Weighted Anderson clusters for a spin-(1, ½, ½) Heisenberg strip with three sites, one triangle and one pentagon per cell

Each cell n ∈ ℤ has spins aₙ, bₙ and cₙ of lengths 1, ½ and ½ (ħ = 1), and

H = Σₙ [aₙ·bₙ + aₙ·cₙ + cₙ·aₙ₊₁ + bₙ·bₙ₊₁ + cₙ·cₙ₊₁].

Bound the ground-state energy per cell, e, by sharing each coupling among its copies in a finite cluster, equally and then optimally.

Gaps come from the printed, rounded bounds.

If the translates of K add up to H, then e is at least K's lowest level. All bounds are verified and rounded outwards. On the consecutive sites b₁, c₁, a₂, b₂, c₂ (written b₁…c₂), equal shares give

K = a₂·b₂ + a₂·c₂ + c₁·a₂ + b₁·b₂ + c₁·c₂.

For total spin 0, with b₁ + c₁ and b₁ + c₁ + a₂ of lengths (1, 0), (0, 1) or (1, 1), the matrix is [[−1, 1/2, 0], [1/2, −2, √2/2], [0, √2/2, −2]]. The sectors of K begin at −(7 + √17)/4 ≈ −2.781 for total spin 0 (3 multiplets), −2.217 for 1 (6), −0.618 for 2 (4) and 2 for 3 (1). So e ≥ −2.781.

On c₁…c₃, equal shares give

K = (1/2) (a₂·b₂ + a₃·b₃ + a₂·c₂ + a₃·c₃ + c₁·a₂ + c₂·a₃ + c₁·c₂ + c₂·c₃) + b₂·b₃.

The sectors of K begin at −2.4101 for total spin ½ (19 multiplets), −1.965 for 3/2 (24), −1.347 for 5/2 (16), 0.206 for 7/2 (6) and 2 for 9/2 (1). So e ≥ −2.411.

The lowest multiplet has ⟨a₂·c₂⟩ = −0.57 and ⟨a₃·c₃⟩ = −0.91; ⟨c₁·a₂⟩ = −0.91 and ⟨c₂·a₃⟩ = −0.57. To first order, moving part of a positive coupling to a copy with a higher mean raises the level. Optimizing and rounding gives

K = 0.5 a₂·b₂ + 0.5 a₃·b₃ + 0.8 a₂·c₂ + 0.2 a₃·c₃ + 0.2 c₁·a₂ + 0.8 c₂·a₃ + b₂·b₃ + 0.5 c₁·c₂ + 0.5 c₂·c₃.

The sectors of K begin at −2.2594 for total spin ½, −2.235 for 3/2, −2.042 for 5/2, −0.516 for 7/2 and 2 for 9/2. So e ≥ −2.260. This cluster's −2.258 in the table below uses the shares before rounding.

Matrix-product states of bond dimension χ give e ≤ −2.013 (χ = 2), −2.058 (χ = 4), −2.079 (χ = 8), −2.080 (χ = 16) and −2.081 (χ = 32 to 48). For 9 of the 18 clusters tried, picked by their results, the table has the lower bound with equal shares, that level's total spin, and the bound with optimized shares. A gap is the distance to −2.081 as a fraction of |e| ≈ 2.081.

cluster | spins | states | equal shares | total spin | gap | optimized | gap | time
b₁…c₂ | 5 | 48 | −2.781 | 0 | 34% | −2.781 | 34% | 0.01 s
a₁…c₂ | 6 | 144 | −2.349 | 1 | 13% | −2.342 | 13% | 0.03 s
c₁…c₃ | 7 | 288 | −2.411 | ½ | 16% | −2.258 | 8.5% | 0.04 s
a₁…b₃ | 8 | 864 | −2.367 | ½ | 14% | −2.182 | 4.9% | 0.1 s
a₁…c₃ | 9 | 1728 | −2.254 | 1 | 8.3% | −2.152 | 3.4% | 0.3 s
b₁…a₄ | 9 | 1728 | −2.402 | 1 | 15% | −2.210 | 6.2% | 0.3 s
c₁…b₄ | 9 | 1728 | −2.254 | 1 | 8.3% | −2.152 | 3.4% | 0.3 s
c₁…c₄ | 10 | 3456 | −2.251 | ½ | 8.2% | −2.129 | 2.3% | 0.3 s
a₁…b₄ | 11 | 10368 | −2.257 | ½ | 8.5% | −2.117 | 1.7% | 0.7 s

So −2.117 ≤ e ≤ −2.081. The lower bound comes from the row a₁…b₄, whose shares are listed below. Optimized, a₁…b₃ already beats the −2.251 of ten spins with equal shares. The cluster b₁…a₄, which cuts a₁·b₁, a₁·c₁, b₀·b₁, c₀·c₁ on the left and a₄·b₄, a₄·c₄, b₃·b₄, c₃·c₄ on the right, leaves an optimized gap of 0.129, which is 1.8 times the 0.071 of a₁…c₃, which cuts c₀·a₁, b₀·b₁, c₀·c₁ on the left and c₃·a₄, b₃·b₄, c₃·c₄ on the right.

On a₁…b₄, the rounded shares below, listed from left to right, prove e ≥ −2.117. At the optimum, some state of the lowest level gives all copies of a term one mean. The means are uncertified.

term | copies' means at equal shares | new shares | common mean at the optimum | trial state
aₙ·bₙ | −0.95, −0.90, −0.90, −0.95 | 0.07, 0.43, 0.43, 0.07 | −0.890 | −0.947
aₙ·cₙ | −0.90, −0.58, −0.15 | 0.1, 0.51, 0.39 | −0.585 | −0.190
cₙ·aₙ₊₁ | −0.15, −0.58, −0.90 | 0.39, 0.51, 0.1 | −0.585 | −0.947
bₙ·bₙ₊₁ | −0.12, −0.14, −0.12 | 0.25, 0.5, 0.25 | −0.105 | −0.063
cₙ·cₙ₊₁ | −0.12, −0.12 | 0.5, 0.5 | 0.049 | 0.066

Periodic rings have the uncertified energies per cell −2.0881 for 3 cells (inside [−2.117, −2.081]) and −2.0870 for 4 (inside).

With coupling J on cₙ·cₙ₊₁, the cluster c₁…c₃ has these rounded best shares. The upper bounds use χ ≤ 16.

J | equal-share bound | shares of aₙ·bₙ | aₙ·cₙ | cₙ·aₙ₊₁ | cₙ·cₙ₊₁ | e ≥ | e ≤
0.25 | −2.504 | 0.5, 0.5 | 0.9, 0.1 | 0.1, 0.9 | 0.125, 0.125 | −2.316 | −2.180
0.5 | −2.466 | 0.5, 0.5 | 0.9, 0.1 | 0.1, 0.9 | 0.25, 0.25 | −2.293 | −2.141
1.5 | −2.415 | 0.5, 0.5 | 0.74, 0.26 | 0.26, 0.74 | 0.75, 0.75 | −2.293 | −2.100
2 | −2.515 | 0.5, 0.5 | 0.7, 0.3 | 0.3, 0.7 | 1, 1 | −2.421 | −2.211